Electrons at fillings 1/7, 1/3 and 1/2 of a Landau level that is 75% n = 1 and 25% n = 0, above a metal gate

Spin-polarized electrons on the infinite plane are confined to a Landau level that is 75% n = 1 and 25% n = 0, with ν particles per flux quantum. Lengths are in magnetic lengths ℓ, and energies in e²/ℓ. A metal plane at distance 8 gives each charge an opposite image. The pair potential is v(r) = 1/r − 1/√(r² + 256), with transform v̂(k) = 2π(1 − exp(−16k))/k. The level's form factor is F = 1 − (3/8)x, with x = k². We bound ε, the least interaction energy per particle less the uniform mean field, in this projected model.

Bounds are rounded outwards: lower ones and their terms down, and upper ones (the trial states' energies) up. Gaps and percentages come from the printed numbers.

The guiding centres Rⱼ have a structure factor s = ⟨|Σⱼ exp(ik·Rⱼ)|²⟩/N ≥ 0, averaged over angles and without the mean density's peak. Write x = k² and [f] = ∫s f exp(−x/2) dx. A particle has on average aₘ = 2ν − 2(−1)ᵐ + [Lₘ] ≥ 0 partners of relative angular momentum m, with Laguerre's Lₘ(x). The statistics make aₘ = 0 for even m. With U = (1 − (3/8)x)² v̂/(4π), ε = ε₀ + [U]/2, where ε₀ = −½∫U exp(−x/2) dx = −0.39009, rounded down. Since s ≥ 0, any W ≤ U has [W] ≤ [U]. A certificate is a W whose moment the constraints bound from below. Interval arithmetic proves each inequality for all x > 0.

Those are the pair constraints. For three-fermion operators O, ⟨O†O + OO†⟩ ≥ 0 gives matrix conditions on the same unknowns. T2 is for a pair with odd m and a hole with angular momentum j about it, up to some m + j. Its diagonal is aₘ/4 + [ψ] ≥ 1, where ψ = 2(i!/(i + l)!) xˡ Lᵢ⁽ˡ⁾(x)² exp(−x/2), i = min(m, j) and l = |m − j|. T1 is for three particles, up to some total angular momentum, and starts with 3a₁ + a₃ ≥ 16 − 16/(3ν).

ν = 1/7.
W = 0.289L₀ + 0.153L₁ + 0.12L₂ + 0.041L₃ + 0.015L₄ + 0.005L₅ = 0.623 − 0.601x + 0.383x²/2 − 0.151x³/6 + 0.04x⁴/24 − 0.005x⁵/120 ≤ U

x | 0.5 | 1.3 | 2 | 5.1 | 7 | 13.1
U | 0.4668 | 0.1152 | 0.0221 | 0.1844 | 0.4990 | 2.115
W | 0.3673 | 0.1146 | 0.0110 | 0.1842 | 0.4687 | 2.045

So [W] = 0.45 − 1.246ν + 0.153a₁ + 0.041a₃ + 0.005a₅, and ε ≥ −0.39009 + 0.13600 = −0.25409.

ν = 1/3. Use T2 for m = 1 and j = 2, with ψ = x(2 − x)² exp(−x/2). The optimum with pair constraints alone violates it, with a₁/4 + [ψ] = 0.851.
W = 0.1458L₀ + 0.0667L₁ + 0.0569L₂ + 0.0047L₃ + 0.0216ψ = 0.2741 − 0.1946x + 0.071x²/2 − 0.0047x³/6 + 0.0216ψ ≤ U

x | 0.5 | 1 | 2.4 | 4 | 5.8 | 12.6
U | 0.4668 | 0.1953 | 0.0032 | 0.0625 | 0.2866 | 1.955
W | 0.2045 | 0.1273 | 0.0032 | 0.0603 | 0.2863 | 1.947

So [W] = 0.2842 − 0.5482ν + 0.0613a₁ + 0.0047a₃ + 0.0216(a₁/4 + [ψ] − 1), and ε ≥ −0.39009 + 0.05073 = −0.33936.

ν = 1/2. Use T2 for m = 1 and j = 3, with ψ = (1/3)x²(3 − x)² exp(−x/2). The optimum with pair constraints alone violates it, with a₁/4 + [ψ] = 0.798.
W = 0.0756L₀ + 0.028925L₁ + 0.044L₂ + 0.0086L₃ + 0.0125ψ = 0.157125 − 0.142725x + 0.0698x²/2 − 0.0086x³/6 + 0.0125ψ ≤ U

x | 0.5 | 1 | 2 | 3.2 | 5 | 7 | 10 | 15
U | 0.4668 | 0.1953 | 0.0221 | 0.0112 | 0.1712 | 0.4990 | 1.196 | 2.762
W | 0.0994 | 0.0580 | 0.0059 | 0.0112 | 0.1710 | 0.4752 | 0.9241 | 1.106

So [W] ≥ 0.06539 + 0.0125(a₁/4 + [ψ] − 1) + 0.0086(3a₁ + a₃ − 16/3), and ε ≥ −0.39009 + 0.03269 = −0.35740.

Upper bounds come from Hartree–Fock states. Uniform occupation gives νε₀, and each density wave adds its direct energy less its exchange.

State | ν = 1/7 | ν = 1/3 | ν = 1/2
uniform occupation | −0.0557 | −0.1300 | −0.1950
stripes | −0.1955 (period 5.7) | −0.2729 (period 4.5) | −0.3070 (period 4.4)
triangular Wigner crystal | −0.2349 | −0.2989 | −0.3139
triangular crystal of 2-particle bubbles | −0.1268 | −0.2683 | −0.3115
triangular crystal of 3-particle bubbles | – | −0.2237 | −0.2978

Optimized lower bounds follow, first from the pair constraints up to a given m, and last with one group of them left out.

Constraints | ν = 1/7 | ν = 1/3 | ν = 1/2 | Time
s ≥ 0 alone | −0.3901 | −0.3901 | −0.3901 | –
m ≤ 1 | −0.3857 | −0.3901 | −0.3901 | 0.04 s
m ≤ 3 | −0.2722 | −0.3425 | −0.3647 | 0.04 s
m ≤ 5 | −0.2533 | −0.3425 | −0.3597 | 0.04 s
m ≤ 7 | −0.2471 | −0.3425 | −0.3595 | 0.05 s
m ≤ 11 | −0.2449 | −0.3406 | −0.3593 | 0.08 s
m ≤ 15 | −0.2448 | −0.3399 | −0.3592 | 0.1 s
m ≤ 19 | −0.2448 | −0.3398 | −0.3592 | 0.1 s
pairs and T1 to 15 | −0.2448 | −0.3398 | −0.3484 | 0.2 s
pairs and T2 to 4 | −0.2448 | −0.3375 | −0.3579 | 0.1 s
pairs and T2 to 10 | −0.2448 | −0.3286 | −0.3467 | 0.3 s
pairs and T1 to 15 and T2 to 16 | −0.2446 | −0.3267 | −0.3449 | 1.2 s
m ≤ 19 without the statistics' zeros | −0.2448 | −0.3419 | −0.3625 | –
m ≤ 19 without aₘ ≥ 0 | −0.3377 | −0.3493 | −0.3595 | –

With gaps relative to the best trial state's gain over uniform occupation:
At ν = 1/7, −0.2446 ≤ ε ≤ −0.2349 (5.4%); T1 and T2 close 2.0% of the gap that pairs leave.
At ν = 1/3, −0.3267 ≤ ε ≤ −0.2989 (16%); T1 and T2 close 32% of the gap that pairs leave.
At ν = 1/2, −0.3449 ≤ ε ≤ −0.3139 (26%); T1 and T2 close 32% of the gap that pairs leave.

The first amplitudes at the relaxations' optima are uncertified, and 0 means under 0.0005.

m | 1 | 3 | 5 | 7
pseudopotential Vₘ | 0.408 | 0.243 | 0.169 | 0.133
ν = 1/7: aₘ with pair constraints | 0 | 0 | 0 | 0
with T1 and T2 | 0 | 0 | 0 | 0
in the best trial state | 0 | 0.01 | 0.10 | 0.39
ν = 1/3: aₘ with pair constraints | 0 | 0.38 | 4.96 | 0.89
with T1 and T2 | 0 | 1.46 | 2.40 | 1.28
in the best trial state | 0.28 | 1.40 | 2.08 | 1.52
ν = 1/2: aₘ with pair constraints | 0.30 | 3.86 | 2.96 | 0
with T1 and T2 | 0.72 | 3.16 | 2.02 | 1.29
in the best trial state | 1.18 | 2.57 | 1.99 | 1.50